Bosons with frustrated hopping on the body-centred tetragonal lattice at filling 1

Each site of the infinite body-centred tetragonal lattice (square layers, each site above the centre of a square) holds any number of bosons, n = b†b. A site has 4 in-plane bonds and 8 interlayer bonds.
H = Σ_in-plane K_ij + ½ Σ_interlayer K_ij + Σ u_i, with K_ij = b_i†b_j + h.c. and u = 20n(n − 1).
Bound e, the lowest energy per site at mean density ⟨n⟩ = 1.

Bounds and percentage ranges are rounded outwards (lower ends down, upper ends up). Gaps and other percentages come from the printed numbers.

Anderson's bound writes H as a sum of overlapping cluster Hamiltonians h, each at least its lowest level. A chemical potential handles the density: replacing u by v = u − 2.4n shifts e by −2.4. Each h conserves N = Σ n, so small N can be diagonalized (levels at or near the minimum are rounded down, to certified floors). For the tail of large N, h is bounded by a sum of one-site floors, since ±K_ij ≤ n_i + n_j.
An in-plane bond has h = K₁₂ + (1/8)(v₁ + v₂). On |0, 2⟩, |1, 1⟩, |2, 0⟩ it is [4.4, √2, 0; √2, −0.6, √2; 0, √2, 4.4]. For N = 0…2 the lowest levels are 0, −1.3, −1.3016. For whole n the floor is 2.5n² − 3.8n ≥ 3n − 4.3 on each end, so h ≥ 3N − 8.6, which is at least 0.4 from N = 3 on.
An interlayer bond has 1/2 times the h of an in-plane bond.
So e ≥ 2.4 + 2 × (−1.3016) + 4 × (−0.6508) ≥ −2.807.

Trial states bound e from above. The best Gutzwiller product of one-site states that was found has n = 1. On-site energy 0 and hopping 0 give e ≤ 0.000. Products of clusters of 2 sites, holding 1/4 of the in-plane bonds, give −0.049. Those of 3 sites, holding 1/3 of the in-plane bonds, give −0.066. Those of 4 sites, holding 1/2 of the in-plane bonds, give −0.100.

In the table, a cluster's bonds first have equal weights within a class, each with its share of its ends. Then each u, n and bond gets its own weight. The chemical potential is optimized for every entry. Sectors up to the listed N are certified one by one. A 4-clique is four mutually bonded sites. An asterisk means that the tail's floor is reached, so a higher N could do better. Gaps from the reweighted bounds to −0.100 are relative to T = 0.202, the size of the hopping energy in the cluster product.
clusters | sites | N ≤ | states in the largest sector | e ≥ (equal) | e ≥ (reweighted) | gap | seconds
bonds | 2, 2 | 24 | 25 | −2.807 | −2.807 | 1340% | 0.2
pairs of adjacent bonds of one class | 3, 3 | 6 | 28 | −2.088 | −1.938 | 910% | 0.2
triangles | 3 | 12 | 91 | −1.321 | −1.195* | 542% | 0.4
4-cliques | 4 | 8 | 165 | −0.926 | −0.926 | 409% | 0.07

At the optimum the 4-site cluster has N = 4, and P(n) ≈ 0.018, 0.964, 0.018, <0.001, …, against 0.003, 0.995, 0.002, <0.001, … in the cluster product. Thus −0.926 ≤ e ≤ −0.100, and the Gutzwiller bound is too high by 49% to 459% of T.

With the hopping scaled by s, using reweighted 4-cliques:
s | e ≥ | Gutzwiller e ≤ | its largest |⟨b⟩|
1/4 | −0.070 | 0.000 | 0
1/2 | −0.261 | 0.000 | 0
3/4 | −0.552 | 0.000 | 0
5/4 | −1.372 | 0.000 | 0
3/2 | −1.881 | 0.000 | 0
2 | −3.055 | −0.134 | 0.47
As e is concave in s, the true hopping energy at s = 1 is at least (−3.055 + 0.1)/1 = −2.955 and at most (−0.1 + 0.07)/0.75 = −0.04.